Order of two Bloch levels at Y in an orthorhombic lattice with space group Pnnn

A particle in the infinite continuum has H = −∇² + V, with

V = 0.2 C₁ − 0.2 C₂ + 0.1 C₃ + 0.1 C₄
C₁ = sin x sin y
C₂ = sin y sin z
C₃ = cos x cos y cos z
C₄ = cos 2y

The coordinates are the phases bᵢ·r of the cell's reciprocal basis, so ∇² = ∂x² + 0.75∂y² + 1.25∂z², with energies in units of ħ²b₁²/2m. Reciprocal vectors G = (h, j, l) have integer entries, and |G|² = h² + 0.75j² + 1.25l².

At Bloch vector k = (0, 1/2, 0), sector A is even under (x, y, z) → (−x, −y, −z), and odd under (x + π, −y, z + π). Sector B is even under (−x, −y, −z) and (−x + π, y, −z + π). Bound their lowest levels, E_A and E_B, and Δ = E_B − E_A.

Bounds and percentage ranges are rounded outwards (lower limits down, upper ones up), and each term in a sum's upper bound is rounded up. Percentages and bounds on Δ come from the printed numbers.

Term by term V ≥ −(0.2×1 + 0.2×1 + 0.1×1 + 0.1×1) = −0.6, and subdividing the cell proves V ≥ v = −0.501.

Sector A has symmetrized waves of kinetic energy 1.1875, 1.4375, 2.4375, …, of which 15 are needed.

function | kinetic energy t | mean square
f₁ = cos x cos(y/2) | 1.1875 | 1/4
f₂ = cos(y/2) cos z | 1.4375 | 1/4
f₃ = sin(x + z) sin(y/2) | 2.4375 | 1/4
f₄ = sin(x − z) sin(y/2) | 2.4375 | 1/4
f₅ = cos x cos(3y/2) | 2.6875 | 1/4
f₆ = cos(3y/2) cos z | 2.9375 | 1/4
f₇ = sin(x + z) sin(3y/2) | 3.9375 | 1/4
f₈ = sin(x − z) sin(3y/2) | 3.9375 | 1/4
f₉ = sin 2x sin(y/2) | 4.1875 | 1/4
f₁₀ = cos(2x + z) cos(y/2) | 5.4375 | 1/4
f₁₁ = cos(2x − z) cos(y/2) | 5.4375 | 1/4
f₁₂ = sin 2x sin(3y/2) | 5.6875 | 1/4
f₁₃ = cos x cos(5y/2) | 5.6875 | 1/4
f₁₄ = cos(2x + z) cos(3y/2) | 6.9375 | 1/4
f₁₅ = cos(2x − z) cos(3y/2) | 6.9375 | 1/4

C₁f₁ = (1/4) f₉ + (1/4) f₁₂
C₂f₁ = (1/4) f₃ − (1/4) f₄ + (1/4) f₇ − (1/4) f₈
C₃f₁ = (1/4) f₂ + (1/4) f₆ + (1/8) f₁₀ + (1/8) f₁₁ + (1/8) f₁₄ + (1/8) f₁₅
C₄f₁ = (1/2) f₅ + (1/2) f₁₃
Vf₁ = 0.025 f₂ − 0.05 f₃ + 0.05 f₄ + 0.05 f₅ + 0.025 f₆ − 0.05 f₇ + 0.05 f₈ + 0.05 f₉ + 0.0125 f₁₀ + 0.0125 f₁₁ + 0.05 f₁₂ + 0.05 f₁₃ + 0.0125 f₁₄ + 0.0125 f₁₅

So f₁ has energy θ = 1.1875, and squared couplings (after normalization) w₂ = 0.025² = 0.000625, w₃ = 0.05² = 0.0025, w₄ = 0.05² = 0.0025, w₅ = 0.05² = 0.0025, w₆ = 0.025² = 0.000625, w₇ = 0.05² = 0.0025, w₈ = 0.05² = 0.0025, w₉ = 0.05² = 0.0025, w₁₀ = 0.0125² = 1/6400, w₁₁ = 0.0125² = 1/6400, w₁₂ = 0.05² = 0.0025, w₁₃ = 0.05² = 0.0025, w₁₄ = 0.0125² = 1/6400 and w₁₅ = 0.0125² = 1/6400. Orthogonal to f₁, H ≥ t + v ≥ 1.4375 − 0.501 = 0.9365. By the Schur complement, any E below 0.9365 with Σ w/(t + v − E) ≤ θ − E is a lower bound. At E = 0.93 the sum is 0.000625/0.0065 + 0.005/1.0065 + 0.0025/1.2565 + 0.000625/1.5065 + 0.005/2.5065 + 0.0025/2.7565 + 0.0003125/4.0065 + 0.005/4.2565 + 0.0003125/5.5065 ≤ 0.097 + 0.005 + 0.002 + 0.001 + 0.002 + 0.001 + 0.001 + 0.002 + 0.001 = 0.112, and θ − E = 0.2575, so E_A ≥ 0.93. Temple's inequality gives nothing from f₁, since 0.9365, the bound on the sector's second level, doesn't exceed θ. V averages 0 in f₂, so f₁ + u f₂ has energy (1.1875 + 0.05 u + 1.4375 u²)/(1 + u²), and u = −0.099 gives E_A ≤ 1.19.

Sector B starts at t = 0.1875, 1.1875, 1.4375, …, of which eleven are needed.

function | t | mean square
g₁ = cos(y/2) | 0.1875 | 1/2
g₂ = sin x sin(y/2) | 1.1875 | 1/4
g₃ = sin(y/2) sin z | 1.4375 | 1/4
g₄ = cos(3y/2) | 1.6875 | 1/2
g₅ = cos(x + z) cos(y/2) | 2.4375 | 1/4
g₆ = cos(x − z) cos(y/2) | 2.4375 | 1/4
g₇ = sin x sin(3y/2) | 2.6875 | 1/4
g₈ = sin(3y/2) sin z | 2.9375 | 1/4
g₉ = cos(x + z) cos(3y/2) | 3.9375 | 1/4
g₁₀ = cos(x − z) cos(3y/2) | 3.9375 | 1/4
g₁₁ = cos(5y/2) | 4.6875 | 1/2

C₁g₁ = (1/2) g₂ + (1/2) g₇
C₂g₁ = (1/2) g₃ + (1/2) g₈
C₃g₁ = (1/4) g₅ + (1/4) g₆ + (1/4) g₉ + (1/4) g₁₀
C₄g₁ = (1/2) g₄ + (1/2) g₁₁
Vg₁ = 0.1 g₂ − 0.1 g₃ + 0.05 g₄ + 0.025 g₅ + 0.025 g₆ + 0.1 g₇ − 0.1 g₈ + 0.025 g₉ + 0.025 g₁₀ + 0.05 g₁₁

Here θ = 0.1875, and w₂ = 0.1²/2 = 0.005, w₃ = 0.1²/2 = 0.005, w₄ = 0.05² = 0.0025, w₅ = 0.025²/2 = 0.0003125, w₆ = 0.025²/2 = 0.0003125, w₇ = 0.1²/2 = 0.005, w₈ = 0.1²/2 = 0.005, w₉ = 0.025²/2 = 0.0003125, w₁₀ = 0.025²/2 = 0.0003125 and w₁₁ = 0.05² = 0.0025. E must stay below 1.1875 − 0.501 = 0.6865. At E = 0.162 the sum is 0.005/0.5245 + 0.005/0.7745 + 0.0025/1.0245 + 0.000625/1.7745 + 0.005/2.0245 + 0.005/2.2745 + 0.000625/3.2745 + 0.0025/4.0245 ≤ 0.0096 + 0.0065 + 0.0025 + 0.0004 + 0.0025 + 0.0022 + 0.0002 + 0.0007 = 0.0246, and θ − E = 0.0255, so E_B ≥ 0.162. Temple's inequality, with variance Σw = 0.02625, gives 0.1875 − 0.02625/0.499 ≥ 0.134. V averages 0 in g₂, so g₁ + u g₂ has energy (0.1875 + 0.1 u + 0.59375 u²)/(1 + 0.5 u²), and u = −0.1 gives E_B ≤ 0.183.

So far −1.028 ≤ Δ ≤ −0.747, which already puts B lower. Now let P project on a sector's n functions of least kinetic energy, listed above or not. Ritz's upper bound ignores the rest. Schur's lower bound keeps the couplings to them, but lowers V to −0.501 among them. Aronszajn's lowers W = V + 0.501 ≥ 0 to WP(PWP)⁻¹PW, and also bounds the second level, which Temple's inequality needs.

sector | n | Ritz (upper) | Schur | Aronszajn | Temple | (upper − best lower)/splitting | time
A | 1 | 1.19 | 0.93 | 0.93 | no bound | 26% | 15 ms
A | 4 | 1.1811 | 1.1733 | 1.1735 | 1.1135 | 0.76% | 16 ms
A | 9 | 1.1763 | 1.1747 | 1.1747 | 1.1525 | 0.16% | 18 ms
A | 22 | 1.1749335 | 1.1749262 | 1.1749262 | 1.1747264 | 0.00073% | 24 ms
B | 1 | 0.188 | 0.163 | 0.164 | 0.136 | 2.4% | 14 ms
B | 3 | 0.1786 | 0.1688 | 0.1692 | 0.1593 | 0.94% | 11 ms
B | 7 | 0.1738 | 0.1704 | 0.1705 | 0.1648 | 0.33% | 15 ms
B | 17 | 0.170997 | 0.170981 | 0.170981 | 0.170903 | 0.0016% | 23 ms

Hence −1.0039525 ≤ Δ ≤ −1.0039292, and B is lower. Among all the levels at this k (uncertified), E_A is shared by bands 5 and 6 and E_B is shared by bands 1 and 2.

First-order perturbation theory gives Δ = −1. Second order gives 1.1875 − 0.000625/0.25 − 0.005/1.25 − 0.0025/1.5 − 0.000625/1.75 − 0.005/2.75 − 0.0025/3 − 0.0003125/4.25 − 0.005/4.5 − 0.0003125/5.75 ≈ 1.175086 for A, which is provably too high, by 0.015% to 0.016% of |Δ|. For B it gives 0.1875 − 0.005/1 − 0.005/1.25 − 0.0025/1.5 − 0.000625/2.25 − 0.005/2.5 − 0.005/2.75 − 0.000625/3.75 − 0.0025/4.5 ≈ 0.172015, which is provably too high, by about 0.10% of |Δ|.

Against E_A ≈ 1.174927 (from a more precise calculation), at n = 9 the Ritz value, 1.176247, is 0.001320 too high and the Schur bound, 1.174779, is 0.000148 too low. The omitted part of the state has mean kinetic energy 5.7 and mean potential −0.05 (uncertified), where the bound assumes −0.501. Giving every omitted function the least of their kinetic energies, 5.1875, makes the Schur bound 1.174545, which multiplies its error by 2.6. Using the floor −0.6 instead makes the Schur bound 1.174742, which multiplies its error by 1.3.